Raising a lower bound with batches of operators: 8 electrons in 6 orbitals of glycolic acid with its C3–O5 bond stretched to 3.20 Å

Glycolic acid (C₂H₄O₃, SMILES OCC(=O)O, with its heavy atoms numbered from the left), with its C3–O5 bond stretched from 1.33 to 3.20 Å. Its heavy atoms lie in the xy plane. Bond lengths in Å: C3–O4 1.20. We keep 8 electrons in 6 localized RHF/6-31G* orbitals, and freeze the other 32. Filled in the mean field: 1 = σ(C3–O5), 2 = πz(C3–O4), 3 = π(C3–O4), 4 = pz(O5). Empty: 5 = πz*(C3–O4), 6 = σ*(O4–C3–O5).

Let a_p and b_p remove an up and a down electron from orbital p, and E_pq = a_p†a_q + b_p†b_q. Then H = Σ h_pq E_pq + ½ Σ (pq|rs) (E_pq E_rs − δ_qr E_ps) is defined by these rounded integrals, with h_pq = h_qp and (pq|rs) = (qp|rs) = (rs|pq). Any others are set to zero. That can drop small repulsion integrals, apart from their mean field, which we add to h. With that and the rounding, this H is only a model of the active space. Energies are in millihartree.
h11 = −2628, h22 = −3122, h33 = −3167, h44 = −2737, h55 = −2500, h66 = −2638, h13 = 8, h16 = −80, h24 = −1, h25 = 238, h36 = 158, h45 = 3
(11|11) = 463, (11|22) = 215, (11|33) = 226, (11|44) = 504, (11|55) = 257, (11|66) = 361, (22|22) = 630, (22|33) = 582, (22|44) = 138, (22|55) = 512, (22|66) = 400, (33|33) = 649, (33|44) = 151, (33|55) = 471, (33|66) = 423, (44|44) = 765, (44|55) = 154, (44|66) = 305, (55|55) = 561, (55|66) = 434, (66|66) = 456
(12|12) = 3, (13|13) = 24, (14|14) = 24, (15|15) = 9, (16|16) = 162, (23|23) = 28, (25|25) = 139, (26|26) = 10, (35|35) = 14, (36|36) = 111, (46|46) = 10, (56|56) = 21
(11|13) = 21, (11|16) = 101, (11|25) = 33, (11|36) = 62, (11|45) = −3, (22|13) = −19, (22|16) = −112, (22|25) = −112, (22|36) = −105, (22|45) = 3, (33|13) = −12, (33|16) = −110, (33|25) = −111, (33|36) = −135, (33|45) = 3, (44|13) = 58, (44|16) = 206, (44|25) = 13, (44|36) = 56, (44|45) = −8, (55|13) = −47, (55|16) = −139, (55|25) = 25, (55|36) = −8, (55|45) = 3, (66|13) = −26, (66|16) = −62, (66|25) = 17, (66|36) = 20
(12|15) = 4, (12|26) = −4, (12|35) = −4, (12|56) = −5, (13|16) = 54, (13|25) = −28, (13|36) = −23, (14|34) = 5, (14|46) = 16, (15|23) = −6, (15|26) = −5, (15|35) = −6, (15|56) = −12, (16|25) = −20, (16|36) = 4, (16|45) = −4, (23|26) = −7, (23|35) = −10, (23|56) = 14, (25|36) = 98, (26|35) = 12, (26|56) = 4, (34|46) = 3, (35|56) = 4

E₀ is the lowest energy of this finite-basis H for 8 electrons with total spin 0. ⟨H⟩ is linear in the moments γ_pq = ⟨E_pq⟩ and Γ(pq|rs) = ⟨E_pq E_rs⟩ − δ_qr γ_ps, the spin-free one- and two-electron reduced density matrices (RDMs). As H is real, we can take the state to be real, with γ_pq = γ_qp and Γ(pq|rs) = Γ(rs|pq) = Γ(qp|sr). Minimizing ⟨H⟩ over all values of the moments that meet a chosen set of necessary conditions is a semidefinite program, and gives a lower bound (the variational 2-RDM method, or bootstrap).

Our operators are the excitations E_pq, the triplet excitations M_pq = √6 b_p†a_q, the singlet pairs S_pq = b_q a_p + b_p a_q, the triplet pairs T_pq = √6 a_q a_p, the hole pairs S† and T†, and c_p = √2 a_p and c†. The square roots only clear fractions. Averaging a state over all directions of its spin leaves γ and Γ unchanged, so we always do so, for trial states too. Then γ and Γ determine the averages of our operators' products, through ⟨a_p†a_q⟩ = γ_pq/2, ⟨a_p†b_r†b_s a_q⟩ = [2Γ(pq|rs) + Γ(ps|rq)]/6 and ⟨a_p†a_r†a_s a_q⟩ = [Γ(pq|rs) − Γ(ps|rq)]/6, and the same with a and b exchanged.

The N-representability conditions that we impose are:
- Sum rules, two for the number of electrons and one for the total spin: Σ γ_pp = 8, Σ_r Γ(pq|rr) = 7γ_pq and Σ_r Γ(pr|rq) = −2γ_pq.
- The square O†O has ⟨O†O⟩ ≥ 0 for every real combination O of the operators in a chosen basis, so that their moment matrix ⟨A†B⟩ is positive semidefinite. It has a block for each type of operator, and the constant 1 counts as type E. Complete blocks give the P (S, T), Q (S†, T†) and G (E, M) conditions.

For a cubic operator O, the three-body terms cancel in the anticommutator {O†, O} = O†O + OO†, which we take as its square. So ⟨{O†, O}⟩ ≥ 0 is one more condition on the same moments (Erdahl). Cubic operators in the basis get blocks of their own, with entries ⟨{A†, B}⟩. The blocks Ec and Ma hold the products E_pq c_r (spin 1/2) and M_pq a_r (spin 3/2), and if complete they give the T2 condition. Sc and Ta hold S_pq c_r (spin 1/2) and T_pq a_r (spin 3/2), and give T1. Not all are independent, as S_pq c_r + S_qr c_p + S_rp c_q = 0.

This H is small enough to diagonalize, so we do that first. To make a trial state, we take the main kets of the exact lowest state, and optimize and round their amplitudes. This trial state, which we don't normalize, gives an upper bound. In its kets, pq creates the singlet pair a_p†b_q† + a_q†b_p†, and pp creates a_p†b_p†.
ψ = 1000|11 22 33 44⟩ − 336|22 33 44 66⟩ − 140|16 22 33 44⟩ − 129|11 33 44 55⟩ − 78|11 22 44 66⟩ − 63|11 25 36 44⟩ + 56|13 22 44 66⟩ + 51|33 44 55 66⟩ + 34|11 25 33 44⟩ + 29|11 36 44 55⟩ + 26|11 25 44 66⟩ − 25|25 33 44 66⟩ − 23|13 25 44 66⟩ − 20|12 33 44 56⟩ + 16|16 33 44 55⟩ − 15|13 22 44 55⟩ + 13|11 23 44 56⟩ − 12|11 22 44 55⟩ − 10|11 22 36 44⟩ + 7|13 44 55 66⟩ + 7|15 23 44 66⟩ − 7|22 33 44 55⟩ + 7|22 44 55 66⟩ − 6|11 22 33 66⟩ − 6|11 33 44 66⟩ − 5|16 25 33 44⟩ − 5|22 36 44 55⟩ + 4|16 22 44 55⟩ + 3|16 22 33 45⟩
Its energy is U ≈ −13803.587, and its correlation energy, counted from its first ket, is 109. The orbitals hold 1.77, 1.94, 1.96, 2.00, 0.06 and 0.27 electrons. By the gap we mean U minus the lower bound, and by a gain or loss a rise or fall of the lower bound. We also use E₀ to judge our progress and decide when to stop.

We start with every linear and quadratic operator in the basis. The bound is then −13807.01.

For a large molecule, one solve for each operator is too slow, so here we add batches of up to 8. A candidate is an operator or small group that would give its block a negative eigenvalue at the minimizer, and its square is that of the lowest eigenvector. In each round we shortlist up to 80 candidates, by cheap estimates that use ψ. Choices are made before rounding, and ties or very near ties are broken arbitrarily. Gains, losses and computed bounds follow from the rounded gaps, so a very small gain or loss shows as zero. Moments, matrix entries, weights and other diagnostics are each rounded from unrounded values, so they can disagree in the last digits, or show as zero when small. Numbers are computed in floating point unless they are called proved. Proved bounds are rounded outwards, and the windows between them come from the printed numbers, as do percentages. By the minimizer we mean the optimal moments, taken near their analytic centre if they aren't unique.

If a square averages to −v at the minimizer, forcing it up to zero should raise the bound by about kv²/2, where k is its stiffness. A new operator often gains more than that, since it allows other squares too. One extra solve gives the stiffness of every square: 1/k = gᵀ(∇²Φ)⁻¹g, where g is the gradient of that average with respect to the independent moments, and Φ = −μ Σ log det is the interior-point solver's barrier, summed over the blocks and scalar inequalities, at the central path's point with μ = gap/200.

Candidates can overlap, if they push the minimizer the same way. With C_ij = g_iᵀ(∇²Φ)⁻¹g_j, the overlap of two is C_ij/√(C_ii C_jj), and a batch's joint estimate is the maximum of w·v − wᵀCw/2 over weights w ≥ 0. We fill batches in several ways: by violation per operator, by estimate per operator, by whatever adds most to the joint estimate per operator, and by estimate within each of the two most promising blocks, if that gives a full batch that is new. To offset the factors √6, we divide the violations in blocks Ma and Ta by 1.5 before comparing them. We then solve again for each batch and keep the best. The gains of single candidates and pairs are shown only for comparison, and the pairs are mostly those with the lowest and highest overlaps.

The dual solution is a certificate: it writes ⟨H⟩ as the bound plus nonnegative terms, such as weighted squares. A term's slack is its value in ψ, so the slacks add up to the gap and show where the bound, or ψ, falls short. In a tight certificate, an operator's square can therefore have a large weight only if the operator nearly annihilates ψ. A certificate's split into squares isn't unique, so squares that we quote in different places can come from different splits.

Round 1. The gap is 3.42.
Slack in each block or other part of the certificate, leaving out any that rounds to zero: E 1.78, M 0.41, S 0.11, S† 0.34, T† 0.78.
The candidates in any of the batches:
add | lowest eigenvector of the enlarged matrix | eigenvalue −v | eigenvector's square in ψ | k | kv²/2 | gain
M11a2, M31a2, M52a5, M61a2 | 0.7 M11a2 − 0.5 M31a2 + 0.4 M52a5 − 0.1 M61a2 | −0.017 | 0.0088 | 990 | 0.14 | 0.18
M11a2, M31a2, M61a2 | 0.9 M11a2 − 0.5 M31a2 − 0.1 M61a2 | −0.012 | 0.011 | 1500 | 0.11 | 0.12
M11a6, M51a5, M63a6 | 0.9 M11a6 + 0.3 M51a5 − 0.3 M63a6 | −0.0045 | 0.011 | 1200 | 0.01 | 0.02
M62a5 | M62a5 | −0.012 | 0.0038 | 550 | 0.04 | 0.08
S11c3, S11c6, S33c1, S66c1 | S66c1 − 0.3 S11c6 + 0.09 S33c1 − 0.05 S11c3 | −0.019 | 0.017 | 210 | 0.04 | 0.07
S11c3, S16c3, S66c1, S66c3 | 0.8 S66c3 + 0.4 S66c1 + 0.3 S16c3 + 0.3 S11c3 | −0.019 | 0.014 | 280 | 0.05 | 0.10
S11c3, S66c1, S66c3 | 0.9 S66c3 + 0.4 S66c1 + 0.3 S11c3 | −0.014 | 0.019 | 220 | 0.02 | 0.04
S13c5, S16c2, S55c2, S66c2 | 0.8 S55c2 − 0.5 S16c2 + 0.2 S13c5 + 0.1 S66c2 | −0.014 | 0.015 | 410 | 0.04 | 0.05
S16c2, S55c2, S66c2 | 0.9 S55c2 − 0.4 S16c2 + 0.1 S66c2 | −0.0065 | 0.013 | 670 | 0.01 | 0.02
Some pairs of them:
one | other | overlap | gain from both
M62a5 | S11c3, S11c6, S33c1, S66c1 | 0.72 | 0.08
M62a5 | S11c3, S66c1, S66c3 | 0.75 | 0.08
S11c3, S11c6, S33c1, S66c1 | S13c5, S16c2, S55c2, S66c2 | −0.06 | 0.12
S11c3, S66c1, S66c3 | S16c2, S55c2, S66c2 | −0.02 | 0.07
The batches:
filled by | candidates | sum of estimates | joint estimate | gain
most violated | M62a5; S11c3, S11c6, S33c1, S66c1; M11a2, M31a2, M61a2 | 0.19 | 0.12 | 0.16
highest estimates | M62a5; M11a2, M31a2, M52a5, M61a2; S11c3, S66c1, S66c3 | 0.20 | 0.16 | 0.19
best joint estimate | M62a5; M11a2, M31a2, M52a5, M61a2; S16c2, S55c2, S66c2 | 0.19 | 0.17 | 0.20
block Ma only | M62a5; M11a2, M31a2, M52a5, M61a2; M11a6, M51a5, M63a6 | 0.19 | 0.16 | 0.19
block Sc only | S11c3, S16c3, S66c1, S66c3; S13c5, S16c2, S55c2, S66c2 | 0.09 | 0.10 | 0.15
We keep M11a2, M31a2, M52a5, M61a2, M62a5, S16c2, S55c2 and S66c2. To see why M11a2 and M61a2 go together, note that M11a2|16 22 33 44⟩ = −M61a2|11 22 33 44⟩. These kets have amplitudes −140 and 1000 in ψ, so they cancel in M11a2 − 0.14 M61a2. Its square averages to 0.025 in ψ, against 0.12 for M11a2 alone. The new certificate has M61a2 in the square of M11a2 − 0.7 M31a2 + 0.48 M52a5 − 0.14 M61a2, with weight 8.0.

Round 2. The gap is 3.22.
The candidates in any of the batches:
add | eigenvector | −v | in ψ | k | kv²/2 | gain
M12a3 | 0.6 M31a2 − 0.6 M52a5 − 0.5 M11a2 − 0.09 M12a3 + … | −0.0021 | 0.012 | 3500 | 0.01 | 0.02
M12a5 | 0.8 M62a5 + 0.6 M12a5 | −0.0093 | 0.0029 | 1900 | 0.08 | 0.12
M15a6, M61a5 | 0.7 M31a2 − 0.6 M11a2 + 0.3 M61a5 − 0.2 M52a5 + … | −0.0078 | 0.0067 | 4100 | 0.12 | 0.16
M21a3 | 0.8 M11a2 − 0.5 M31a2 + 0.3 M52a5 − 0.1 M21a3 + … | −0.0030 | 0.0086 | 6900 | 0.03 | 0.05
M22a5 | 0.6 M11a2 − 0.5 M31a2 − 0.5 M22a5 + 0.4 M52a5 + … | −0.0018 | 0.0076 | 3200 | 0.01 | 0.02
M31a5 | 0.8 M11a2 − 0.5 M31a2 + 0.3 M52a5 + 0.05 M31a5 + … | −0.0016 | 0.0084 | 6700 | 0.01 | 0.02
M32a3 | 0.7 M11a2 + 0.5 M52a5 − 0.4 M31a2 − 0.2 M32a3 + … | −0.0016 | 0.0061 | 3500 | <0.01 | 0.02
S11c2, S13c2, S13c5 | 0.8 S55c2 − 0.6 S16c2 + 0.3 S13c5 − 0.1 S11c2 + … | −0.018 | 0.0060 | 510 | 0.08 | 0.10
S11c5, S13c5, S36c5 | 0.7 S55c2 − 0.5 S16c2 − 0.4 S36c5 + 0.3 S13c5 + … | −0.016 | 0.0049 | 650 | 0.08 | 0.09
S13c2 | 0.9 S55c2 − 0.3 S16c2 + 0.09 S66c2 − 0.04 S13c2 | −0.0047 | 0.0087 | 1400 | 0.02 | 0.03
S22c5 | 0.9 S55c2 − 0.4 S22c5 − 0.3 S16c2 + 0.1 S66c2 | −0.0027 | 0.0084 | 1400 | 0.01 | 0.02
S33c2 | 0.9 S55c2 − 0.4 S16c2 + 0.1 S66c2 + 0.03 S33c2 | −0.0046 | 0.010 | 1300 | 0.01 | 0.03
S35c6 | 0.7 S55c2 + 0.6 S35c6 − 0.3 S16c2 + 0.1 S66c2 | −0.0068 | 0.011 | 1700 | 0.04 | 0.06
S36c5 | 0.8 S55c2 − 0.4 S16c2 − 0.3 S36c5 + 0.2 S66c2 | −0.0069 | 0.0094 | 950 | 0.02 | 0.04
S56c3 | 0.9 S55c2 − 0.4 S16c2 + 0.3 S56c3 + 0.1 S66c2 | −0.0029 | 0.0087 | 1400 | 0.01 | 0.02
Some pairs of them:
one | other | overlap | gain from both
M15a6, M61a5 | S36c5 | 0.07 | 0.19
M21a3 | S11c5, S13c5, S36c5 | −0.12 | 0.14
S35c6 | S36c5 | 0.93 | 0.06
S36c5 | S56c3 | 0.93 | 0.06
The batches:
filled by | candidates | sum of estimates | joint estimate | gain
most violated | S36c5; S35c6; M12a5; S11c2, S13c2, S13c5; S33c2; S56c3 | 0.24 | 0.16 | 0.26
highest estimates | M12a5; M15a6, M61a5; S35c6; M21a3; S11c5, S13c5, S36c5 | 0.35 | 0.29 | 0.48
best joint estimate | M12a5; M15a6, M61a5; S35c6; S11c5, S13c5, S36c5; M21a3 | 0.35 | 0.29 | 0.48
block Ma only | M12a5; M15a6, M61a5; M21a3; M31a5; M12a3; M22a5; M32a3 | 0.26 | 0.22 | 0.44
block Sc only | S35c6; S11c5, S13c5, S36c5; S13c2; S33c2; S56c3; S22c5 | 0.17 | 0.08 | 0.18
We keep M12a5, M15a6, M21a3, M61a5, S11c5, S13c5, S35c6 and S36c5. Note that (M61a5)†|22 33 44 66⟩ = (M15a6)†|11 22 33 44⟩. These kets have amplitudes −336 and 1000 in ψ, so they cancel in the adjoint of M61a5 + 0.34 M15a6. Its square averages to 0.11 in ψ, against 0.69 for M61a5 alone. The new certificate has M15a6 in the square of M31a2 − 0.94 M11a2 + 0.45 M61a5 + 0.16 M15a6 − 0.05 M52a5 + …, with weight 16, and its cross terms with M15a6 supply −5.3 of the coefficient −10 of Γ(15|26) in ⟨H⟩.

Round 3. The gap is 2.739.
The candidates in any of the batches:
add | eigenvector | −v | in ψ | k | kv²/2 | gain
M11a5, M13a5, M22a5, M31a5 | 0.6 M22a5 − 0.6 M11a5 − 0.5 M11a2 − 0.3 M13a5 + … | −0.013 | 0.0063 | 980 | 0.083 | 0.179
M22a3 | 0.7 M62a5 + 0.7 M12a5 − 0.2 M22a3 | −0.0017 | 0.0022 | 6300 | 0.009 | 0.024
M32a3 | 0.8 M52a5 + 0.3 M31a2 − 0.3 M32a3 + 0.3 M61a5 + … | −0.0048 | 0.0037 | 1200 | 0.014 | 0.030
M35a6 | 0.8 M52a5 + 0.3 M31a2 + 0.3 M61a5 + 0.03 M35a6 + … | −0.0033 | 0.0024 | 2100 | 0.011 | 0.034
M42a4 | 0.8 M52a5 + 0.6 M42a4 + 0.1 M61a5 + … | −0.0024 | 0.0029 | 2700 | 0.008 | 0.013
M42a5 | 0.7 M42a5 + 0.4 M31a2 − 0.4 M11a2 − 0.3 M52a5 + … | −0.0019 | 0.0038 | 2300 | 0.004 | 0.006
S11c2 | 0.7 S55c2 − 0.5 S36c5 + 0.3 S66c2 + 0.1 S11c2 + … | −0.0050 | 0.0048 | 890 | 0.011 | 0.028
S12c3 | 0.7 S35c6 + 0.6 S55c2 − 0.3 S16c2 + 0.03 S12c3 + … | −0.0011 | 0.0077 | 6400 | 0.004 | 0.009
S12c6, S23c1, S56c1, S66c5 | 0.9 S56c1 − 0.4 S12c6 − 0.2 S13c5 − 0.1 S16c2 + … | −0.010 | 0.0035 | 940 | 0.047 | 0.062
S13c2 | 0.8 S55c2 + 0.4 S35c6 − 0.4 S16c2 − 0.03 S13c2 + … | −0.0028 | 0.0047 | 3600 | 0.014 | 0.023
S16c5 | 0.7 S55c2 − 0.4 S16c2 − 0.3 S36c5 + 0.2 S16c5 + … | −0.0020 | 0.0038 | 3900 | 0.008 | 0.016
Some pairs of them:
one | other | overlap | gain from both
M11a5, M13a5, M22a5, M31a5 | M32a3 | −0.20 | 0.234
M32a3 | M35a6 | 0.86 | 0.045
M42a5 | S12c3 | 0.00 | 0.016
S12c3 | S13c2 | 0.66 | 0.031
The batches:
filled by | candidates | sum of estimates | joint estimate | gain
most violated | S11c2; M32a3; S13c2; S12c6, S23c1, S56c1, S66c5; M35a6 | 0.097 | 0.074 | 0.207
highest estimates | M11a5, M13a5, M22a5, M31a5; M32a3; S13c2; M35a6; S11c2 | 0.133 | 0.15 | 0.362
best joint estimate | M11a5, M13a5, M22a5, M31a5; M32a3; S13c2; S11c2; M42a5 | 0.126 | 0.15 | 0.300
block Ma only | M11a5, M13a5, M22a5, M31a5; M32a3; M35a6; M22a3; M42a4 | 0.125 | 0.12 | 0.396
block Sc only | S13c2; S12c6, S23c1, S56c1, S66c5; S11c2; S16c5; S12c3 | 0.084 | 0.064 | 0.181
We keep M11a5, M13a5, M22a3, M22a5, M31a5, M32a3, M35a6 and M42a4.

Round 4. The gap is 2.343.
Terms with most slack, taking at most one from each block: the square of E25 + 0.75 E36 − 0.35 E33 + 1.02 + … with weight 202 has 0.9; the square of M31a2 − 0.77 M11a2 + 0.51 M61a5 + 0.39 M11a5 + … with weight 20 has 0.27; the square of T35† + 0.74 T26† − 0.37 T23† − 0.24 T15† + … with weight 39 has 0.24.
The candidates in any of the batches:
add | eigenvector | −v | in ψ | k | kv²/2 | gain
M12a3 | 0.7 M52a5 + 0.4 M42a4 − 0.3 M32a3 + 0.1 M12a3 + … | −0.0016 | 0.0048 | 7200 | 0.009 | 0.030
M12a6 | 0.7 M52a5 + 0.4 M42a4 + 0.3 M13a5 + 0.2 M12a6 + … | −0.0015 | 0.0016 | 8600 | 0.010 | 0.035
M32a6 | 0.9 M22a5 − 0.2 M52a5 − 0.2 M13a5 − 0.1 M32a6 + … | −0.0021 | 0.00093 | 10000 | 0.022 | 0.048
M33a5 | 0.9 M22a5 + 0.2 M33a5 − 0.2 M13a5 + 0.1 M11a5 + … | −0.0032 | 0.0012 | 10000 | 0.051 | 0.075
M42a5 | 0.7 M42a5 + 0.5 M11a5 + 0.4 M31a2 − 0.2 M11a2 + … | −0.0027 | 0.0058 | 2300 | 0.008 | 0.016
M51a3 | 0.8 M11a5 + 0.3 M31a2 − 0.2 M52a5 + 0.018 M51a3 + … | −0.0014 | 0.0078 | 8800 | 0.009 | 0.022
M62a3 | 0.9 M22a5 − 0.3 M31a2 − 0.2 M13a5 − 0.015 M62a3 + … | −0.00094 | 0.0024 | 28000 | 0.012 | 0.030
M63a5 | 0.6 M32a3 − 0.6 M22a5 + 0.4 M11a5 − 0.3 M63a5 + … | −0.0029 | 0.0030 | 9300 | 0.039 | 0.074
M65a6 | 0.9 M22a5 + 0.4 M65a6 − 0.2 M13a5 − 0.1 M52a5 + … | −0.0057 | 0.0029 | 1900 | 0.031 | 0.075
S11c2 | 0.8 S55c2 − 0.5 S36c5 + 0.3 S66c2 + 0.1 S11c2 + … | −0.0042 | 0.0039 | 980 | 0.009 | 0.024
S11c2, S33c5, S36c2 | 0.8 S55c2 − 0.4 S36c5 + 0.3 S35c6 + 0.3 S66c2 + … | −0.0090 | 0.0055 | 850 | 0.034 | 0.059
S11c2, S36c2 | 0.8 S55c2 − 0.4 S36c5 + 0.3 S35c6 + 0.3 S66c2 + … | −0.0067 | 0.0056 | 970 | 0.022 | 0.044
S12c3 | 0.8 S55c2 − 0.4 S16c2 + 0.3 S35c6 + 0.021 S12c3 + … | −0.00086 | 0.0044 | 5500 | 0.002 | 0.007
S13c2 | 0.9 S55c2 − 0.3 S16c2 + 0.2 S35c6 − 0.04 S13c2 + … | −0.0051 | 0.0028 | 2200 | 0.029 | 0.040
S16c5 | 0.8 S55c2 − 0.4 S16c2 − 0.3 S36c5 + 0.2 S16c5 + … | −0.0010 | 0.0025 | 4800 | 0.002 | 0.007
S23c1 | 0.8 S55c2 − 0.4 S16c2 − 0.4 S36c5 + 0.023 S23c1 + … | −0.0017 | 0.0030 | 5900 | 0.009 | 0.015
S56c1 | 0.8 S55c2 − 0.4 S16c2 − 0.4 S36c5 − 0.1 S56c1 + … | −0.00061 | 0.0029 | 6300 | 0.001 | 0.005
Some pairs of them:
one | other | overlap | gain from both
M32a6 | S11c2, S33c5, S36c2 | −0.34 | 0.124
M51a3 | M63a5 | 0.10 | 0.091
S12c3 | S23c1 | 0.94 | 0.041
S16c5 | S56c1 | 0.90 | 0.007
The batches:
filled by | candidates | sum of estimates | joint estimate | gain
most violated | S13c2; S11c2; M65a6; M33a5; M63a5; M42a5; S23c1; M32a6 | 0.198 | 0.14 | 0.240
highest estimates | M33a5; M63a5; M65a6; S13c2; M32a6; M62a3; S11c2, S36c2 | 0.206 | 0.15 | 0.275
best joint estimate | M33a5; M63a5; S13c2; S11c2, S33c5, S36c2; M42a5; M12a3 | 0.170 | 0.19 | 0.338
block Ma only | M33a5; M63a5; M65a6; M32a6; M62a3; M12a6; M12a3; M51a3 | 0.183 | 0.11 | 0.387
block Sc only | S13c2; S11c2, S33c5, S36c2; S23c1; S16c5; S12c3; S56c1 | 0.077 | 0.057 | 0.165
We keep M12a3, M12a6, M32a6, M33a5, M51a3, M62a3, M63a5 and M65a6.

Round 5. The gap is 1.956.
Slack by part: E 1.04, M 0.05, S 0.03, S† 0.15, T† 0.30, Ma 0.35, Sc 0.04.
The candidates in any of the batches:
add | eigenvector | −v | in ψ | k | kv²/2 | gain
M14a6 | 0.6 M11a5 − 0.4 M31a2 + 0.4 M65a6 − 0.05 M14a6 + … | −0.0014 | 0.0035 | 5800 | 0.006 | 0.028
M21a2 | 0.9 M62a5 + 0.5 M12a5 − 0.2 M22a3 − 0.1 M21a2 | −0.0014 | 0.0024 | 14000 | 0.014 | 0.024
M21a6 | 0.7 M21a6 + 0.5 M65a6 + 0.3 M11a5 + 0.3 M22a5 + … | −0.0064 | 0.0019 | 1000 | 0.020 | 0.055
M23a6 | 0.6 M22a5 − 0.5 M23a6 − 0.4 M33a5 − 0.3 M32a6 + … | −0.0037 | 0.0053 | 6200 | 0.042 | 0.083
M42a5 | 0.7 M42a5 + 0.4 M11a5 + 0.3 M65a6 + 0.2 M31a2 + … | −0.0045 | 0.0033 | 1200 | 0.012 | 0.012
M43a6 | 0.6 M43a6 − 0.4 M65a6 − 0.3 M11a5 + 0.3 M13a5 + … | −0.0018 | 0.0021 | 1900 | 0.003 | 0.015
M51a5 | 0.9 M62a5 + 0.5 M12a5 − 0.1 M22a3 + 0.1 M51a5 | −0.0010 | 0.0020 | 16000 | 0.008 | 0.016
M51a6 | 0.6 M31a2 − 0.4 M11a2 − 0.3 M51a6 − 0.3 M32a6 + … | −0.0022 | 0.0083 | 5000 | 0.012 | 0.018
M53a6 | 0.7 M33a5 + 0.5 M32a6 + 0.4 M65a6 − 0.05 M53a6 + … | −0.00052 | 0.0038 | 7900 | 0.001 | 0.004
M61a4 | 0.6 M11a5 − 0.5 M31a2 + 0.4 M65a6 + 0.019 M61a4 + … | −0.0015 | 0.0033 | 5700 | 0.006 | 0.028
S11c2 | 0.8 S55c2 − 0.4 S36c5 + 0.3 S66c2 + 0.09 S11c2 + … | −0.0046 | 0.0026 | 1300 | 0.014 | 0.032
S11c2, S36c2 | 0.9 S55c2 − 0.3 S36c5 + 0.3 S35c6 + 0.2 S66c2 + … | −0.0077 | 0.0040 | 1400 | 0.042 | 0.063
S13c2 | 0.9 S55c2 − 0.3 S16c2 + 0.3 S35c6 − 0.04 S13c2 + … | −0.0034 | 0.0020 | 4000 | 0.023 | 0.033
S15c6 | 0.8 S55c2 − 0.3 S16c2 + 0.3 S35c6 − 0.2 S15c6 + … | −0.0011 | 0.0045 | 7900 | 0.005 | 0.010
S16c5 | 0.8 S55c2 + 0.3 S16c5 − 0.3 S16c2 + 0.3 S13c5 + … | −0.0041 | 0.0020 | 4300 | 0.036 | 0.042
S22c5 | 0.8 S55c2 − 0.4 S16c2 − 0.3 S22c5 − 0.3 S36c5 + … | −0.0013 | 0.0036 | 3700 | 0.003 | 0.008
S23c1 | 0.8 S55c2 − 0.3 S16c2 − 0.3 S36c5 + 0.019 S23c1 + … | −0.0011 | 0.0027 | 8500 | 0.005 | 0.010
S36c2 | 0.9 S55c2 + 0.2 S35c6 − 0.2 S36c5 + 0.08 S36c2 + … | −0.0015 | 0.0054 | 2400 | 0.003 | 0.009
S56c1 | 0.8 S55c2 − 0.4 S16c2 − 0.3 S36c5 − 0.2 S56c1 + … | −0.0012 | 0.0027 | 8200 | 0.006 | 0.012
Some pairs of them:
one | other | overlap | gain from both
M14a6 | M42a5 | 0.15 | 0.035
M14a6 | M61a4 | 0.99 | 0.030
M21a2 | M51a5 | 0.97 | 0.024
M23a6 | M53a6 | −0.39 | 0.128
The batches:
filled by | candidates | sum of estimates | joint estimate | gain
most violated | S11c2; M21a6; S16c5; S13c2; M42a5; M23a6; S36c2; M51a6 | 0.162 | 0.12 | 0.292
highest estimates | M23a6; S16c5; S13c2; M21a6; S11c2, S36c2; M21a2; M51a6 | 0.189 | 0.13 | 0.285
best joint estimate | M23a6; S11c2, S36c2; S16c5; M53a6; M42a5; S13c2; M43a6 | 0.159 | 0.16 | 0.243
block Ma only | M23a6; M21a6; M21a2; M51a6; M42a5; M51a5; M61a4; M14a6 | 0.120 | 0.080 | 0.286
block Sc only | S16c5; S13c2; S11c2, S36c2; S56c1; S23c1; S15c6; S22c5 | 0.120 | 0.078 | 0.126
We keep M21a6, M23a6, M42a5, M51a6, S11c2, S13c2, S16c5 and S36c2. The new certificate has M51a6 in the square of M21a6 − 0.94 M32a6 − 0.77 M33a5 − 0.53 M51a6 + …, with weight 7.5, and its cross terms with M51a6 supply 16 of the coefficient 66 of Γ(11|25) in ⟨H⟩.

Round 6. The gap is 1.664.
Terms with most slack: the square of E25 + 0.69 E36 − 0.36 E33 + 1.12 + … with weight 212 has 0.81; the square of M32a3 − 0.9 M22a5 − 0.87 M52a5 − 0.81 M13a5 + … with weight 7.9 has 0.17.
The candidates in any of the batches:
add | eigenvector | −v | in ψ | k | kv²/2 | gain
M11a3, M13a6, M31a3, M61a3 | 0.8 M13a6 + 0.5 M11a3 + 0.2 M61a3 − 0.2 M62a5 + … | −0.0023 | 0.0029 | 4700 | 0.012 | 0.021
M11a4 | 0.6 M11a5 + 0.5 M65a6 − 0.3 M31a2 + 0.1 M11a4 + … | −0.0011 | 0.0025 | 11000 | 0.007 | 0.018
M13a4 | 0.4 M13a5 + 0.4 M52a5 − 0.3 M22a5 + 0.03 M13a4 + … | −0.00038 | 0.0024 | 35000 | 0.003 | 0.011
M14a6 | 0.7 M11a5 + 0.5 M65a6 − 0.3 M31a2 − 0.04 M14a6 + … | −0.0010 | 0.0029 | 12000 | 0.006 | 0.025
M41a3 | 0.5 M41a3 − 0.4 M11a5 − 0.4 M65a6 − 0.4 M42a5 + … | −0.0013 | 0.0027 | 2700 | 0.002 | 0.002
M41a6 | 0.5 M65a6 + 0.5 M11a5 + 0.4 M41a6 − 0.3 M42a5 + … | −0.0022 | 0.0014 | 1700 | 0.004 | 0.002
M43a6 | 0.6 M43a6 − 0.4 M65a6 + 0.4 M13a5 + 0.2 M42a5 + … | −0.0029 | 0.0018 | 1700 | 0.007 | 0.008
M53a6 | 0.5 M22a5 − 0.5 M21a6 − 0.4 M11a5 − 0.09 M53a6 + … | −0.0012 | 0.0033 | 8100 | 0.006 | 0.017
M61a4 | 0.7 M11a5 + 0.5 M65a6 − 0.3 M31a2 + 0.015 M61a4 + … | −0.0011 | 0.0027 | 12000 | 0.007 | 0.027
M64a6 | 0.7 M11a5 + 0.4 M65a6 − 0.3 M31a2 + 0.07 M64a6 + … | −0.00068 | 0.0033 | 13000 | 0.003 | 0.015
S13c4 | 0.8 S55c2 − 0.4 S36c5 + 0.3 S66c2 + 0.005 S13c4 + … | −0.000090 | 0.0026 | 10000 | <0.001 | 0.001
S22c5 | 0.7 S55c2 − 0.4 S36c5 + 0.3 S66c2 − 0.3 S22c5 + … | −0.00074 | 0.0026 | 6600 | 0.002 | 0.008
S23c6 | 0.9 S55c2 − 0.4 S36c5 + 0.2 S66c2 − 0.016 S23c6 + … | −0.000080 | 0.0022 | 13000 | <0.001 | 0.001
S26c3 | 0.9 S55c2 − 0.4 S36c5 + 0.2 S66c2 + 0.016 S26c3 + … | −0.000080 | 0.0022 | 13000 | <0.001 | 0.001
S33c5 | 0.7 S55c2 − 0.5 S36c5 + 0.3 S66c2 − 0.1 S33c5 + … | −0.0016 | 0.0024 | 5000 | 0.006 | 0.015
S34c1 | 0.8 S55c2 − 0.4 S36c5 + 0.2 S66c2 − 0.004 S34c1 + … | −0.000061 | 0.0025 | 11000 | <0.001 | 0.001
S45c2 | 0.9 S55c2 − 0.4 S36c5 + 0.2 S66c2 + 0.05 S45c2 + … | −0.000086 | 0.0022 | 12000 | <0.001 | 0.000
S66c5 | 0.8 S55c2 − 0.4 S36c5 + 0.3 S16c5 − 0.03 S66c5 + … | −0.00012 | 0.0019 | 11000 | <0.001 | 0.001
Some pairs of them:
one | other | overlap | gain from both
M53a6 | S33c5 | −0.29 | 0.042
M61a4 | S33c5 | −0.05 | 0.045
S13c4 | S34c1 | 0.99 | 0.001
S23c6 | S26c3 | 1.00 | 0.001
The batches:
filled by | candidates | sum of estimates | joint estimate | gain
most violated | M43a6; S33c5; M41a6; M41a3; M53a6; S22c5; M61a4; M11a4 | 0.041 | 0.028 | 0.088
highest estimates | M43a6; M61a4; M14a6; S33c5; M11a4; M53a6; M41a6; M64a6 | 0.046 | 0.028 | 0.088
best joint estimate | M43a6; S33c5; M53a6; M61a4; M11a3, M13a6, M31a3, M61a3 | 0.038 | 0.040 | 0.089
block Ma only | M43a6; M61a4; M14a6; M11a4; M53a6; M41a6; M64a6; M13a4 | 0.043 | 0.019 | 0.071
block Sc only | S33c5; S22c5; S66c5; S45c2; S13c4; S23c6; S26c3; S34c1 | 0.008 | 0.006 | 0.022
We keep M11a3, M13a6, M31a3, M43a6, M53a6, M61a3, M61a4 and S33c5.

Round 7. The gap is 1.575.
The candidates in any of the batches:
add | eigenvector | −v | in ψ | k | kv²/2 | gain
M11a4 | 0.4 M11a5 + 0.4 M13a5 + 0.3 M32a3 − 0.2 M11a4 + … | −0.00085 | 0.0036 | 7600 | 0.003 | 0.009
M13a4 | 0.4 M13a5 + 0.4 M11a5 − 0.3 M33a5 + 0.04 M13a4 + … | −0.00094 | 0.0043 | 11000 | 0.005 | 0.020
M21a2, M21a5, M23a5 | 0.8 M13a6 + 0.5 M11a3 − 0.3 M12a5 + 0.2 M61a3 + … | −0.0015 | 0.0025 | 22000 | 0.025 | 0.030
M22a6 | 0.8 M13a6 + 0.5 M11a3 + 0.2 M61a3 − 0.1 M22a6 + … | −0.00088 | 0.0019 | 24000 | 0.009 | 0.017
M33a6 | 0.8 M13a6 + 0.5 M11a3 + 0.3 M33a6 + 0.2 M61a3 + … | −0.00050 | 0.0019 | 20000 | 0.003 | 0.010
M41a3 | 0.5 M43a6 + 0.5 M41a3 + 0.4 M32a3 − 0.3 M13a5 + … | −0.00072 | 0.0030 | 6500 | 0.002 | 0.004
M41a6 | 0.5 M11a5 + 0.5 M42a5 − 0.3 M41a6 + 0.3 M13a5 + … | −0.00082 | 0.0034 | 5400 | 0.002 | 0.004
M51a2 | 0.7 M12a5 + 0.6 M62a5 − 0.1 M11a3 + 0.005 M51a2 + … | −0.00015 | 0.0017 | 29000 | <0.001 | 0.003
M52a3 | 0.8 M13a6 + 0.5 M11a3 + 0.2 M61a3 − 0.017 M52a3 + … | −0.0011 | 0.0028 | 20000 | 0.012 | 0.019
M52a4 | 0.8 M22a5 − 0.3 M52a5 − 0.3 M23a6 + 0.005 M52a4 + … | −0.00014 | 0.0024 | 110000 | 0.001 | 0.005
M55a6 | 0.8 M13a6 + 0.5 M11a3 + 0.2 M61a3 + 0.1 M55a6 + … | −0.00078 | 0.0017 | 25000 | 0.008 | 0.018
S12c3, S15c6, S26c1 | 0.6 S55c2 − 0.5 S36c5 + 0.3 S16c2 − 0.3 S15c6 + … | −0.00037 | 0.0021 | 11000 | 0.001 | 0.005
S13c4 | 0.7 S55c2 − 0.5 S36c5 + 0.3 S66c2 + 0.006 S13c4 + … | −0.00013 | 0.0025 | 11000 | <0.001 | 0.002
S22c4 | 0.8 S55c2 − 0.5 S36c5 + 0.3 S66c2 + 0.003 S22c4 + … | −0.000084 | 0.0023 | 12000 | <0.001 | 0.001
S22c5 | 0.7 S55c2 − 0.5 S36c5 + 0.3 S66c2 − 0.1 S22c5 + … | −0.00011 | 0.0024 | 11000 | <0.001 | 0.001
S23c1 | 0.7 S55c2 − 0.6 S36c5 + 0.3 S66c2 + 0.011 S23c1 + … | −0.00015 | 0.0019 | 10000 | <0.001 | 0.002
S25c4 | 0.8 S55c2 − 0.5 S36c5 + 0.3 S66c2 − 0.03 S25c4 + … | −0.000081 | 0.0023 | 11000 | <0.001 | 0.001
Some pairs of them:
one | other | overlap | gain from both
M11a4 | M52a4 | −0.18 | 0.018
M52a4 | S22c4 | 0.08 | 0.005
S13c4 | S22c4 | 0.98 | 0.003
S13c4 | S23c1 | 0.98 | 0.004
The batches:
filled by | candidates | sum of estimates | joint estimate | gain
most violated | M52a3; M13a4; M22a6; M11a4; M41a6; M55a6; M41a3; M33a6 | 0.044 | 0.018 | 0.058
highest estimates | M52a3; M22a6; M21a2, M21a5, M23a5; M55a6; M13a4; M11a4 | 0.062 | 0.029 | 0.083
best joint estimate | M52a3; M13a4; M21a2, M21a5, M23a5; M52a4; M41a3; M51a2 | 0.045 | 0.032 | 0.067
block Sc only | S12c3, S15c6, S26c1; S23c1; S13c4; S22c5; S22c4; S25c4 | 0.001 | 0.001 | 0.011
We keep M11a4, M13a4, M21a2, M21a5, M22a6, M23a5, M52a3 and M55a6. Note that M23a5|11 33 44 55⟩ = M52a3|11 22 33 44⟩. These kets have amplitudes −129 and 1000 in ψ, so they cancel in M23a5 + 0.13 M52a3. Its square averages to 0.053 in ψ, against 0.15 for M23a5 alone.

Round 8. The gap is 1.492.
The candidates in any of the batches:
add | eigenvector | −v | in ψ | k | kv²/2 | gain
M25a6 | 0.5 M23a5 + 0.5 M22a6 − 0.4 M12a5 − 0.03 M25a6 + … | −0.0010 | 0.0041 | 11000 | 0.006 | 0.014
M25a6, M32a5 | 0.5 M32a5 + 0.4 M23a5 + 0.4 M13a6 − 0.3 M12a5 + … | −0.0025 | 0.0029 | 8600 | 0.027 | 0.065
M31a4, M34a6, M63a4, M64a6 | 0.6 M34a6 − 0.4 M65a6 − 0.4 M11a5 − 0.3 M22a5 + … | −0.0010 | 0.0021 | 6700 | 0.003 | 0.015
M32a5 | 0.6 M13a6 + 0.5 M32a5 − 0.4 M12a5 + 0.3 M11a3 + … | −0.0012 | 0.0023 | 26000 | 0.019 | 0.037
M41a3 | 0.5 M41a3 + 0.4 M43a6 − 0.4 M11a5 + 0.4 M32a3 + … | −0.00082 | 0.0022 | 7700 | 0.003 | 0.006
M41a6 | 0.4 M41a6 − 0.4 M42a5 − 0.4 M11a5 − 0.3 M13a5 + … | −0.0010 | 0.0028 | 4600 | 0.002 | 0.005
M43a4 | 0.8 M13a6 + 0.5 M11a3 + 0.2 M61a3 − 0.2 M43a4 + … | −0.00027 | 0.0013 | 58000 | 0.002 | 0.007
M51a5 | 0.5 M13a6 − 0.4 M12a5 + 0.4 M11a3 − 0.2 M51a5 + … | −0.00030 | 0.0025 | 42000 | 0.002 | 0.008
M52a4 | 0.8 M22a5 − 0.4 M52a5 − 0.3 M23a6 + 0.007 M52a4 + … | −0.00025 | 0.0020 | 62000 | 0.002 | 0.007
M61a6 | 0.4 M13a6 + 0.4 M22a6 + 0.4 M31a3 + 0.3 M61a6 + … | −0.00050 | 0.0022 | 30000 | 0.004 | 0.014
M63a4 | 0.5 M13a5 − 0.3 M33a5 − 0.3 M32a6 + 0.01 M63a4 + … | −0.00031 | 0.0025 | 24000 | 0.001 | 0.007
S12c3 | 0.7 S55c2 − 0.6 S36c5 + 0.3 S66c2 − 0.009 S12c3 + … | −0.00012 | 0.0017 | 16000 | <0.001 | 0.002
S13c4 | 0.7 S55c2 − 0.5 S36c5 + 0.3 S66c2 + 0.006 S13c4 + … | −0.00013 | 0.0022 | 16000 | <0.001 | 0.002
S22c4 | 0.8 S55c2 − 0.5 S36c5 + 0.3 S66c2 + 0.004 S22c4 + … | −0.00014 | 0.0022 | 16000 | <0.001 | 0.002
S23c1 | 0.7 S55c2 − 0.6 S36c5 + 0.3 S66c2 + 0.009 S23c1 + … | −0.00012 | 0.0017 | 16000 | <0.001 | 0.002
S23c6, S25c4, S55c4 | 0.8 S55c2 − 0.5 S36c5 + 0.3 S66c2 + 0.2 S35c6 + … | −0.00036 | 0.0023 | 13000 | 0.001 | 0.004
S26c3 | 0.8 S55c2 − 0.5 S36c5 + 0.3 S66c2 + 0.017 S26c3 + … | −0.00010 | 0.0021 | 18000 | <0.001 | 0.002
Some pairs of them:
one | other | overlap | gain from both
M43a4 | M63a4 | −0.13 | 0.014
M61a6 | S23c6, S25c4, S55c4 | −0.05 | 0.018
S12c3 | S23c1 | 1.00 | 0.002
S13c4 | S26c3 | 0.99 | 0.004
The batches:
filled by | candidates | sum of estimates | joint estimate | gain
most violated | M25a6, M32a5; M41a6; M41a3; M61a6; M63a4; M51a5; M43a4 | 0.041 | 0.031 | 0.089
highest estimates | M32a5; M25a6; M61a6; M41a3; M43a4; M41a6; M52a4; M51a5 | 0.040 | 0.024 | 0.089
best joint estimate | M32a5; M41a3; M52a4; M41a6; M31a4, M34a6, M63a4, M64a6 | 0.029 | 0.026 | 0.062
block Sc only | S23c6, S25c4, S55c4; S22c4; S13c4; S12c3; S23c1; S26c3 | 0.001 | 0.001 | 0.008
We keep M25a6, M32a5, M41a3, M41a6, M43a4, M51a5, M61a6 and M63a4.

With 64 operators added, the bound is −13804.990 and the gap is 1.403. We stop here to keep the program small.

To judge what completing one block would gain, we can add up kv²/2 over the negative eigenvectors that it would have at the last minimizer:
block | lowest eigenvalue | Σ kv²/2 | gain
Ec | −0.0081 | 1.1 | 1.281
Ma | −0.0026 | 0.034 | 0.116
Sc | −0.0013 | 0.008 | 0.021
Ta | 0.0017 | 0 | 0.000
Completing every cubic block would leave a gap of 0.122.

The sum-of-squares certificate for the conditions that we chose, rounded to rational numbers and verified in exact arithmetic, proves E₀ ≥ −13804.991. These are some of its main squares:
weight | operator | slack
28 | M11a5 + 0.51 M65a6 + 0.38 M21a6 − 0.37 M11a2 + … | 0.05
27 | M13a6 + 0.5 M32a5 + 0.42 M11a3 + 0.35 M55a6 + … | 0.03
19 | M12a5 − 0.77 M23a5 + 0.62 M62a5 − 0.58 M22a6 + … | 0.09
17 | M32a3 − 0.42 M13a5 − 0.4 M21a6 − 0.39 M63a5 + … | 0.06
10 | S55c2 − 0.58 S36c5 + 0.35 S66c2 + 0.23 S35c6 + … | 0.03
9.2 | M21a6 − 0.88 M52a5 + 0.81 M31a2 + 0.69 M33a5 + … | 0.07
Since M31a2 puts an electron into the nearly full π(C3–O4), and its adjoint puts an electron into the nearly full πz(C3–O4), both nearly annihilate ψ, and its square averages to only 0.072 there.

With the trial state, we have proved −13804.991 ≤ E₀ ≤ −13803.587, a window of 1.404, or 1.3% of ψ's correlation energy. Our earlier diagonalization gave E₀ ≈ −13803.632, so the lower bound is off by 1.359 and the upper by 0.045.